Local energies for Rydberg atoms with blockade on a ring of seven sites

The bonds ⟨ij⟩ are 1–2, 1–7, 2–3, 3–4, 4–5, 5–6, 6–7. Each atom is 0 or 1 (excited, at energy δ), and bonded atoms are never both excited. Each allowed flip has amplitude −g. Enclose the lowest eigenvalue E₀ for
  (a) g = 1; δ = 1
  (b) g = 1; δ = −4
  (c) g = 1; δ = 0

Bounds are rounded outwards (lower ones down, upper ones up). Percentages come from the rounded numbers as printed.

(a) No off-diagonal element is positive, so by Perron–Frobenius some ground state is nonnegative and has every symmetry. Up to the site permutations (1 2 3 4 5 6 7) and (1 2)(3 7)(4 6), the amplitudes (with their weights) are ψ₁ on 0000000 (1), ψ₂ on 1000000 (7), ψ₃ on 1010000 (7), ψ₄ on 1001000 (7), ψ₅ on 1010100 (7). The weight w counts the configurations that share an amplitude. H is symmetric for the squared norm Σ wψ², and ⟨H⟩ = Σ wψ(Hψ)/Σ wψ². On the amplitudes, H acts as
  (Hψ)₁ = −7ψ₂
  (Hψ)₂ = −ψ₁ + ψ₂ − 2ψ₃ − 2ψ₄
  (Hψ)₃ = −2ψ₂ + 2ψ₃ − 2ψ₅
  (Hψ)₄ = −2ψ₂ + 2ψ₄ − ψ₅
  (Hψ)₅ = −2ψ₃ − ψ₄ + 3ψ₅
The row sums are −7, −4, −2, −1, 0, so E₀ ≥ −7 (Gershgorin).

For any positive ψ, the lowest level is a weighted average of the entry-by-entry ratios Hψ/ψ, as the overlap of ψ with that nonnegative ground state shows. So the least ratio is a lower bound (Barta), while ⟨H⟩ is an upper bound. ψ = (6, 3, 2, 2, 1) gives Hψ = (−21, −11, −4, −3, −3), with ratios of about −3.5, −3.67, −2, −1.5, −3. The least gives E₀ ≥ −11/3 ≥ −3.6667, and ⟨H⟩ = (−126 − 231 − 56 − 42 − 21)/(36 + 63 + 28 + 28 + 7) = −238/81 ≤ −2.9382.

ψ = (9, 4, 2, 2, 1) gives Hψ = (−28, −13, −6, −5, −3), with ratios of about −3.11, −3.25, −3, −2.5, −3. The least gives E₀ ≥ −13/4 = −3.25, and ⟨H⟩ = (−252 − 364 − 84 − 70 − 21)/(81 + 112 + 28 + 28 + 7) = −791/256 ≤ −3.0898.

ψ = (88, 39, 19, 17, 9) gives Hψ = (−273, −121, −58, −53, −28), with ratios of about −3.10, −3.10, −3.05, −3.12, −3.11. The least gives E₀ ≥ −53/17 ≥ −3.1177, and ⟨H⟩ = (−24024 − 33033 − 7714 − 6307 − 1764)/(7744 + 10647 + 2527 + 2023 + 567) ≤ −3.0986.

Hence −3.1177 ≤ E₀ ≤ −3.0986, a gap of 0.62% of the trial energy's depth below the best unsymmetrized configuration (at 0). Numerically (uncertified) E₀ ≈ −3.0987, so the lower bound has over 99% of the slack.

(b) Now
  (Hψ)₁ = −7ψ₂
  (Hψ)₂ = −ψ₁ − 4ψ₂ − 2ψ₃ − 2ψ₄
  (Hψ)₃ = −2ψ₂ − 8ψ₃ − 2ψ₅
  (Hψ)₄ = −2ψ₂ − 8ψ₄ − ψ₅
  (Hψ)₅ = −2ψ₃ − ψ₄ − 12ψ₅
The row sums are −7, −9, −12, −11, −15, so E₀ ≥ −15.

ψ = (2, 2, 3, 2, 6) gives Hψ = (−14, −20, −40, −26, −80), with ratios of about −7, −10, −13.33, −13, −13.33. The least gives E₀ ≥ −40/3 ≥ −13.3334, and ⟨H⟩ = (−28 − 280 − 840 − 364 − 3360)/(4 + 28 + 63 + 28 + 252) = −12.992.

ψ = (2, 2, 5, 3, 11) gives Hψ = (−14, −26, −66, −39, −145), with ratios of about −7, −13, −13.2, −13, −13.18. The least gives E₀ ≥ −66/5 = −13.2, and ⟨H⟩ = (−28 − 364 − 2310 − 819 − 11165)/(4 + 28 + 175 + 63 + 847) ≤ −13.1477.

ψ = (4, 7, 19, 11, 42) gives Hψ = (−49, −92, −250, −144, −553), with ratios of about −12.25, −13.14, −13.16, −13.09, −13.17. The least gives E₀ ≥ −79/6 ≥ −13.1667, and ⟨H⟩ = (−196 − 4508 − 33250 − 11088 − 162582)/(16 + 343 + 2527 + 847 + 12348) ≤ −13.1598.

Hence −13.1667 ≤ E₀ ≤ −13.1598, a gap of 0.59% of the trial energy's depth below the best unsymmetrized configuration (at −12). Numerically E₀ ≈ −13.16002, so the lower bound has 97% of the slack.

(c) Now
  (Hψ)₁ = −7ψ₂
  (Hψ)₂ = −ψ₁ − 2ψ₃ − 2ψ₄
  (Hψ)₃ = −2ψ₂ − 2ψ₅
  (Hψ)₄ = −2ψ₂ − ψ₅
  (Hψ)₅ = −2ψ₃ − ψ₄
The row sums are −7, −5, −4, −3, −3, so E₀ ≥ −7.

ψ = (6, 4, 3, 3, 2) gives Hψ = (−28, −18, −12, −10, −9), with ratios of about −4.67, −4.5, −4, −3.33, −4.5. The least gives E₀ ≥ −14/3 ≥ −4.6667, and ⟨H⟩ = (−168 − 504 − 252 − 210 − 126)/(36 + 112 + 63 + 63 + 28) = −630/151 ≤ −4.1721.

ψ = (17, 10, 7, 6, 5) gives Hψ = (−70, −43, −30, −25, −20), with ratios of about −4.12, −4.3, −4.29, −4.17, −4. The least gives E₀ ≥ −43/10 = −4.3, and ⟨H⟩ = (−1190 − 3010 − 1470 − 1050 − 700)/(289 + 700 + 343 + 252 + 175) = −7420/1759 ≤ −4.2183.

ψ = (88, 53, 37, 31, 25) gives Hψ = (−371, −224, −156, −131, −105), with ratios of about −4.22, −4.23, −4.22, −4.23, −4.2. The least gives E₀ ≥ −224/53 ≥ −4.2265, and ⟨H⟩ = (−32648 − 83104 − 40404 − 28427 − 18375)/(7744 + 19663 + 9583 + 6727 + 4375) ≤ −4.2202.

Hence −4.2265 ≤ E₀ ≤ −4.2202, a gap of 0.15% of the trial energy's depth below the best unsymmetrized configuration (at 0). Numerically E₀ ≈ −4.22022, so the lower bound has over 99% of the slack.